Bound states of a network with seven attractive vertices and one lead

The wires are AB, BL, CE, HK, LN of length 1; AD, BC, DF, EH, FG, GI, IJ, IL, JM, MN of length 2. A half-infinite lead starts at C. A continuous ψ has the energy ∫ψ′² + Σαψ(vertex)², with α = −1 at D, E, G, J, K, M and N; α = 0 at B; α = 2 at A, C, F, H, I and L. Count the levels λ = −κ² below the continuum, and bound them.

Bounds on λ and κ are rounded outwards (lower ones down, upper ones up), and for the supersolution κ coth κℓ is rounded down and κ/sinh κℓ up. Percentages and factors come from the printed bounds, and are rounded up.

For given vertex values, named after the vertices, the least energy is approached with ψ linear on the wires and nearly constant on the leads:

7A²/2 + 5B²/2 + 7C²/2 + E²/2 + 3F² + 7H²/2 + 7I²/2 + 9L²/2 + N²/2 − 2AB − AD − BC − 2BL − 2CE − DF − EH − FG − GI − 2HK − IJ − IL − JM − 2LN − MN
= (7/2)(A − 2B/7 − D/7)² + (7/2)(C − B/7 − 2E/7)² − (1/14)(D + 2B + 7F)² + (3/14)(E − 2B/3 − 7H/3)² + (13/2)(F + 2B/13 − G/13)² − (1/26)(G − 2B + 13I)² + (7/3)(H − B/7 − 3K/7)² − (3/7)(K + B/3)² + (7/3)(B − 3I/7 − 3L/7)² + (67/7)(I − 7J/134 − 13L/134)² − (7/268)(J + 13L/7 + 134M/7)² + (57/14)(L + 13M/57 − 14N/57)² + (1067/114)(M − 31N/1067)² + (263/1067)N².

With four negative squares, there are exactly four negative levels.

Cutting every wire at its midpoint lowers all levels, and forcing ψ = 0 at a vertex's neighbours raises the lowest. Either way, each attractive vertex is left at the centre of a star, whose κ solves one equation.

vertex | cut star | pinned star
D, G, J, M | κ[2 tanh(κ)] = 1, κ ≤ 0.772 | unbound: Σ1/ℓ = 1 ≥ 1
E, N | κ[tanh(κ/2) + tanh(κ)] = 1, κ ≤ 0.888 | unbound: Σ1/ℓ = 3/2 ≥ 1
K | κ[tanh(κ/2)] = 1, κ ≤ 1.544 | unbound: Σ1/ℓ = 1 ≥ 1

So λ₁ ≥ −2.39. No pinned star binds, though the network does.

For given vertex values, the least energy plus κ²∫ψ² is a quadratic form. Its matrix Q has the diagonal α + κ×(leads) + Σκ coth κℓ and the off-diagonals −κ/sinh κℓ. At κ = 0.81, (κ coth κℓ, κ/sinh κℓ) is (1.209, 0.899) for ℓ = 1; (0.876, 0.334) for ℓ = 2. Rounded down and applied to (1, 1, 1, 1, 5, 1, 1, 12, 1, 2, 52, 1, 2, 2), Q gives

A: 4.085×1 − 0.899×1 − 0.334×1 = 2.852
B: 3.294×1 − 0.899×(1 + 1) − 0.334×1 = 1.162
C: 4.895×1 − 0.334×1 − 0.899×5 = 0.066
D: 0.752×1 − 0.334×(1 + 1) = 0.084
E: 1.085×5 − 0.899×1 − 0.334×12 = 0.518
F: 3.752×1 − 0.334×(1 + 1) = 3.084
G: 0.752×1 − 0.334×(1 + 1) = 0.084
H: 4.085×12 − 0.334×5 − 0.899×52 = 0.602
I: 4.628×1 − 0.334×(1 + 2 + 1) = 3.292
J: 0.752×2 − 0.334×(1 + 2) = 0.502
K: 0.209×52 − 0.899×12 = 0.08
L: 5.294×1 − 0.899×(1 + 2) − 0.334×1 = 2.263
M: 0.752×2 − 0.334×(2 + 2) = 0.168
N: 1.085×2 − 0.899×1 − 0.334×2 = 0.603

Such a positive vector with no negative row (a supersolution) makes Q positive semidefinite, so λ₁ ≥ −0.6561. In general Q has one negative pivot for each level below −κ². Take the pivots from A to N.

At κ = 0.802 they are 4.08, 3.08, 4.84, 0.710, 0.908, 3.58, 0.708, 3.95, 4.45, 0.714, 0.00057, 4.98, 0.581, 0.716, and at 0.801 the negative one is K's −0.00012, so −0.6433 ≤ λ₁ ≤ −0.6416.
At κ = 0.655 they are 3.90, 2.81, 4.50, 0.475, 0.704, 3.21, 0.470, 3.69, 3.96, 0.479, −0.096, 4.68, 0.212, 0.0053, and at 0.654 the negative ones are K's −0.097 and N's −0.0069, so −0.4291 ≤ λ₂ ≤ −0.4277.
At κ = 0.384 they are 3.64, 2.43, 3.94, 0.126, 0.402, 1.56, 0.057, 3.13, 0.168, −1.04, −0.255, 5.03, 0.176, 0.090, and at 0.383 the negative ones are J's −1169, K's −0.26 and N's −2.7, so −0.14746 ≤ λ₃ ≤ −0.14668.
At κ = 0.238 they are 3.56, 2.30, 3.69, 0.0011, 0.240, −243, 0.075, 2.76, 0.532, −0.362, −0.337, 4.13, 0.716, 0.028, and at 0.237 the negative ones are F's −867, J's −0.42, K's −0.34 and N's −0.013, so −0.05665 ≤ λ₄ ≤ −0.05616.

Against those upper bounds, κ² of the deepest cut stars overstates the binding energies by at most a factor of 3.8, 85%, a factor of 5.4 and a factor of 11, and the supersolution, with κ set just above the numerical ground state's, overstates the first by at most 2.3%.